CN¹²⁺ at a bond length of 0.4: from a local energy fitted at a few configurations to a proof

An electron moves around two fixed nuclei on the z axis: A, of charge 7, at z = −0.2, and B, of charge 6, at z = 0.2. Its distances are a from A and b from B. E is the ground-state energy. In atomic units, without the constant Coulomb energy between A and B,
  H = −∇²/2 + V, with V = −7/a − 6/b.
A large variational calculation gives E ≈ −41.7327 (computed), and the continuum starts at 0. The task is to prove a lower bound without a basis set.

The configurations are |a − b| ≤ 0.4 ≤ a + b. Let c = (a² + b² − 0.16)/(2ab), the cosine of the angle between the directions to A and B. The lowest state is unique and has no nodes, so it is a function of a and b. With Δ = ∇²,
  |∇a|² = 1, |∇b|² = 1, ∇a·∇b = c, Δa = 2/a, Δb = 2/b.

The local energy of φ = exp(−S) is
  W = Hφ/φ = V + ΔS/2 − |∇S|²/2.
For any state ψ of this form, integration by parts gives ⟨ψ|H − W|ψ⟩ = ∫|∇ψ − ψ∇φ/φ|²/2 ≥ 0, so E ≥ inf W (Barta's inequality). Here S must be finite inside the region. It may have cusps, but no kink across a surface, which would add a delta function to W. It is easy to choose the coefficients that maximize the lowest W on a sample of configurations, but that proves nothing, since the optimum tends to push W down wherever it is not sampled. So minimize W numerically to find a counterexample, a simple configuration where W is lower, add it to the sample, and optimize again. The coefficients are rounded one at a time, optimizing the rest again. Rounding can lower W a little. The final bound is a round number just below inf W, and its gap to E comes from the printed numbers. Where W can diverge, the constraint is that its leading coefficient is not negative. Limits are for ε → 0⁺.

Take S = αa + βb + γ(a − b)² + δ ln(0.7 + a − b) + η ln(0.2 + a + b), for which
  ∂S/∂a = α + 2γ(a − b) + η/(0.2 + a + b) + δ/(0.7 + a − b),
  ∂S/∂b = β − 2γ(a − b) + η/(0.2 + a + b) − δ/(0.7 + a − b),
  ΔS = 2α/a + 4γ(a − b)/a + 2β/b − 4γ(a − b)/b + 4γ − 4γc + 2η/(a(0.2 + a + b)) + 2η/(b(0.2 + a + b)) − 2η/(0.2 + a + b)² − 2ηc/(0.2 + a + b)² + 2δ/(a(0.7 + a − b)) − 2δ/(b(0.7 + a − b)) − 2δ/(0.7 + a − b)² + 2δc/(0.7 + a − b)².
The last three terms of S were picked by scanning about 35 simple ones, with constants sized from the variational wave function. That scan already optimized S over all configurations, and proved E ≥ −42.44 with
  S = 6.35a + 2.68b − 4.3(a − b)² − 0.7 ln(0.7 + a − b) − 0.27 ln(0.2 + a + b).
Here the coefficients are found again from a sample, and the known optimum's gap to E sets how finely to round, and when to stop.

Begin with a sample of typical configurations, drawn at random from the variational wave function and moved to the nearest points of a coarse grid:
  a = 0.3, b = 0.5 (on the side of A): W ≈ −35.3 + 3.33α + 2β + 0.267γ + 1.07δ + 3.73η − (0.707α + 0.424β − 0.113γ + 0.566δ + 1.13η)² − (0.566β + 0.226γ − 1.13δ + 0.566η)²
  a = 0.3, b = 0.2 (on the side of B): W ≈ −53.333 + 3.3333α + 5β + 2.1667γ − 4.0365δ + 10.374η − (0.70711α − 0.17678β + 0.17678γ + 1.1049δ + 0.75761η)² − (0.68465β − 0.13693γ − 0.85582δ + 0.97808η)²
  a = 0.15, b = 0.45 (on the side of A): W ≈ −60 + 6.6667α + 2.2222β − 1.6296γ + 7.8704δ + 8.7963η − (0.70711α + 0.34046β − 0.21999γ + 0.91662δ + 1.3095η)² − (0.61975β + 0.37185γ − 1.5494δ + 0.77469η)²
  a = 0.35, b = 0.25 (on the side of B): W ≈ −44 + 2.857α + 4β + 1.486γ − 2.768δ + 6.786η − (0.7071α + 0.101β + 0.1212γ + 0.7576δ + 1.01η)² − (0.6999β − 0.14γ − 0.8748δ + 0.8748η)²
  a = 0.12, b = 0.32 (on the side of A): W ≈ −77.083 + 8.3333α + 3.125β + 1.0417γ + 4.1667δ + 16.836η − (0.70711α − 0.39775β − 0.44194γ + 2.2097δ + 0.48337η)² − (0.58463β + 0.23385γ − 1.1693δ + 0.91349η)²
  a = 0.2, b = 0.6 (on the axis, on the side of A): W = −α²/2 − αβ − 2αη − β²/2 − 2βη − 2η² + 5α + 5β/3 − 8γ/3 + 100δ/9 + 14η/3 − 45

Round 1. The best coefficients for the sample are about η = −2.7, δ = 3.5, γ = 7.8, β = 9.503 and α = 4.595, and the lowest W in it is then −38.53. That is above the computed E, so W must be lower somewhere else.
A counterexample is a = 0.4 + ε, b = ε (at B), where
  εW → β − 4γ/5 − 10δ/11 + 5η/3 − 6.
With these coefficients that is −10, so W → −∞. Add it to the sample.

Round 2. The best coefficients for the sample are about η = 0.14, δ = −1.1, γ = −4.39, β = 1.26 and α = 6.17, and the lowest W in it is then −41.63. That is above the computed E, so W must be lower somewhere else.
A counterexample is a = ε, b = 0.4 + ε (at A), where
  εW → α − 4γ/5 + 10δ/3 + 5η/3 − 7.
With these coefficients that is −0.75, so W → −∞. Add it to the sample.

Round 3. The best coefficients for the sample are about η = −0.052, δ = −0.84, γ = −4.28, β = 1.9 and α = 6.47, and the lowest W in it is then −41.82.
A counterexample is a = 0.395, b = 0.005 (between A and B, on the side of B), where
  W ≈ −1217.72 + 2.53165α + 200β − 150.025γ − 182.847δ + 337.553η − (0.707107α − 0.707107β + 1.10309γ + 1.29744δ)².
With these coefficients that is −49.85. Add it to the sample.

Round 4. The best coefficients for the sample are about η = −0.048, δ = −0.85, γ = −4.32, β = 1.9 and α = 6.46, and the lowest W in it is then −41.86.
A counterexample is a = 0.38, b = 0.02 (between A and B, on the side of B), where
  W ≈ −318.42 + 2.6316α + 50β − 30.105γ − 46.467δ + 87.719η − (0.70711α − 0.70711β + 1.0182γ + 1.3342δ)².
With these coefficients that is −46.41. Add it to the sample.

Round 5. The best coefficients for the sample are about η = −0.037, δ = −0.88, γ = −4.43, β = 1.89 and α = 6.46, and the lowest W in it is then −41.94.
A counterexample is a = 0.4, b = 0.1 (on the side of B), where
  W ≈ −77.5 + 2.5α + 10β − 2.75γ − 8.375δ + 15.56η − (0.7071α + 0.08839β + 0.3712γ + 0.6187δ + 1.136η)² − (0.7016β − 0.4209γ − 0.7016δ + 1.002η)².
With these coefficients that is −43.96. Add it to the sample.

Round 6. The best coefficients for the sample are about η = −0.24, δ = −0.64, γ = −4.19, β = 2.754 and α = 6.183, and the lowest W in it is then −42.32.
A counterexample is a = 0.05, b = 0.45 (on the axis, on the side of A), where
  W ≈ −153.33 + 20α + 2.2222β − 14.222γ + 59.259δ + 27.664η − (0.70711α + 0.70711β + 2.0203η)².
With these coefficients that is −42.57. Add it to the sample.

Round 7. The best coefficients for the sample are about η = −0.27, δ = −0.59, γ = −4.09, β = 2.87 and α = 6.145, and the lowest W in it is then −42.32.
A counterexample is a = 0.075, b = 0.325 (between A and B, on the side of A), where
  W ≈ −111.79 + 13.333α + 3.0769β − 1.1282γ + 12.915δ + 27.35η − (0.70711α − 0.70711β − 0.70711γ + 3.1427δ)².
With these coefficients that is −42.67. Add it to the sample.

Round 8. The best coefficients for the sample are about η = −0.23, δ = −0.64, γ = −4.2, β = 2.74 and α = 6.18, and the lowest W in it is then −42.34.
A counterexample is a = 0.16, b = 0.4 (on the side of A), where
  W ≈ −58.75 + 6.25α + 2.5β − 0.2γ + 4.3715δ + 9.4356η − (0.70711α + 0.14142β − 0.27153γ + 1.2298δ + 1.1165η)² − (0.69282β + 0.33255γ − 1.5061δ + 0.91161η)².
With these coefficients that is −42.54. Add it to the sample.

Round 9. The best coefficients for the sample are about η = −0.28, δ = −0.71, γ = −4.32, β = 2.67 and α = 6.38, and the lowest W in it is then −42.38.
A counterexample is a = 0.35, b = 0.05 (between A and B, on the side of B), where
  W ≈ −140 + 2.857α + 20β − 6.286γ − 19.14δ + 38.1η − (0.7071α − 0.7071β + 0.8485γ + 1.414δ)².
With these coefficients that is −42.48. Add it to the sample.

Round 10. The best coefficients for the sample are about η = −0.27, δ = −0.73, γ = −4.36, β = 2.63 and α = 6.396, and the lowest W in it is then −42.39.
No configuration is much lower now. With S = 6.396a + 2.63b − 4.36(a − b)² − 0.73 ln(0.7 + a − b) − 0.27 ln(0.2 + a + b), the inequality W ≥ −42.44, with its denominators cleared, was verified rigorously for all configurations by Bernstein subdivision. That proves E ≥ −42.44, which leaves a gap of 0.71 to the computed E. This bound is the same as the one that the scan had already proved. Without rounding, the lowest W in the sample could reach −42.37 (computed). So no coefficients can give more than about that, and the rest of the gap needs more terms.